Band bottom of a face-centred orthorhombic array of quantum dots with space group Fddd

A particle in the infinite continuum has H = −∇²/(4π²) + V. The cell is spanned by perpendicular vectors of lengths 1, 0.8 and 1.25, with extra translations (0, 1/2, 1/2), (1/2, 0, 1/2) and (1/2, 1/2, 0). With centres in fractional coordinates, V = −15 in balls of radius 0.09 centred at (0, 0.05, 3/4), (0, 0.2, 1/2), (0, 0.3, 0), (0, 0.45, 3/4), (1/4, 0.05, 1/2), (1/4, 0.2, 3/4), (1/4, 0.3, 1/4) and (1/4, 0.45, 1/2); and V = 0 elsewhere. Bound its least energy E₀.

Bounds are rounded outwards (lower ones down, upper ones up), and each term in a sum's upper bound is rounded up. Percentage widths come from the printed numbers.

The balls fill f = 32×(4π/3)×0.09³ ≈ 0.09772 of the cell. So ⟨V⟩ ≈ −1.466, its variance is σ² ≈ 19.84, and −15 ≤ E₀ ≤ −1.46. Wave vectors are listed in the reciprocal basis, so exp(2πi G·r) is periodic for integers G = (h, j, l) that are all even or all odd, and |G|² = h² + 1.5625j² + 0.64l². The ground state is periodic, and every wave but the constant has kinetic energy t = |G|² ≥ 2.56. Temple's bound fails, since 2.56 − 15 doesn't exceed ⟨V⟩. Capping all those t at 2.56 lowers H to 2.56 + V minus 2.56 times the projector on the constant. So E is a lower bound if 2.56 + V − E is positive, with harmonic mean at least 2.56. At E = −12.74 that mean is 1/(0.09772/0.3 + 0.90228/15.3) ≈ 2.599.

The Fourier coefficients are V(G) = V f F S, where F = 3(sin x − x cos x)/x³ at x = 2π|G| × radius, and S is the mean of exp(−2πi G·r) over the centres. Let w sum |V(G)|² over a set of equivalent G, so that by Parseval the w total σ². Among the first shells, it vanishes for (0, 0, 2), (2, 0, 0), (0, 2, 0), (2, 0, 2) and (0, 2, 2). Off the constant, H ≥ t − 15, so by the Schur complement any E below −12.44 with Σ w/(t − 15 − E) ≤ ⟨V⟩ − E is a lower bound. Try E = −12.45, with F and w calculated from unrounded values:

G | count | t | x | F | S | w | w/(t − 2.55) ≤
(1, 1, 1) | 8 | 3.2025 | 1.01 | 0.901 | 0.155 | 0.333 | 0.511
(1, 1, 3) | 8 | 8.3225 | 1.63 | 0.758 | −0.155 | 0.236 | 0.041
(0, 0, 4) | 2 | 10.24 | 1.81 | 0.709 | 1 | 2.158 | 0.281

The remaining 17.11, or 86% of σ², has t ≥ 10.25 and adds at most 2.223. The total, 3.056, is under ⟨V⟩ − E ≥ 10.984, so E₀ ≥ −12.45, which beats −12.74.

In real space, cut out a ball of radius 0.138 around each dot, with a free (Neumann) wall, which can only lower the energy. These don't overlap, and H ≥ 0 between them. At E = −5.73 the radial solution sin(qr)/r has q ≈ 19.13, no node, and u′/u ≈ −14.02 at r = 0.09. The outer solution, with decay rate 15.04 and no slope at the wall, has the lower value −14.03 there. Joined, they make a positive u with Hu ≥ Eu, so E₀ ≥ −5.73, which is better than −12.45.

Now keep all waves below t = Λ, and write [g] for a function's matrix in them. Schur's bound subtracts ([V²] − [V]²)/(Λ − 15 − E) from [V]. Capping the kinetic energy at Λ replaces [V] by [1/(Λ + V − E)]⁻¹ − Λ + E, since a positive g is at least [1/g]⁻¹. Either way, E is a lower bound if t plus that matrix has no eigenvalue below E.

waves | Λ | Ritz (upper) | Schur | capped | width/(⟨V⟩ − E₀) | time
1 | 2.56 | −1.46 | −14.03 | −12.74 | 534% | 3 ms
13 | 6.25 | −1.54 | −11.69 | −9.75 | 388% | 4 ms
53 | 14.2 | −2.44 | −7.88 | −5.56 | 148% | 7 ms
155 | 27.6 | −3.19 | −4.76 | −4.17 | 46% | 29 ms
407 | 53.8 | −3.55 | −3.85 | −3.80 | 12% | 0.2 s
1003 | 97.2 | −3.58 | −3.71 | −3.70 | 5.7% | 2.1 s

So −3.70 ≤ E₀ ≤ −3.58. The table's percentages take ⟨V⟩ − E₀ as 2.114. From 155 waves on, the width falls about as Λ^−1.7. The Ritz state has kinetic energy 3.3, and 46% of its weight in the balls, which fill 9.8%.

Second-order perturbation theory has Σw/t ≈ 0.104 + 0.028 + 0.211, plus at most 1.670. Its energy, in [−3.48, −1.80], is provably too high.

At other strengths:

V scaled by | ⟨V⟩ | capped, one wave | E₀ from 407 waves
−1 | 1.47 | 0.21 | [0.800, 0.841]
0.25 | −0.37 | −1.74 | [−0.453, −0.445]
1 | −1.47 | −12.74 | [−3.80, −3.55]
4 | −5.86 | −57.71 | [−41.7, −38.7]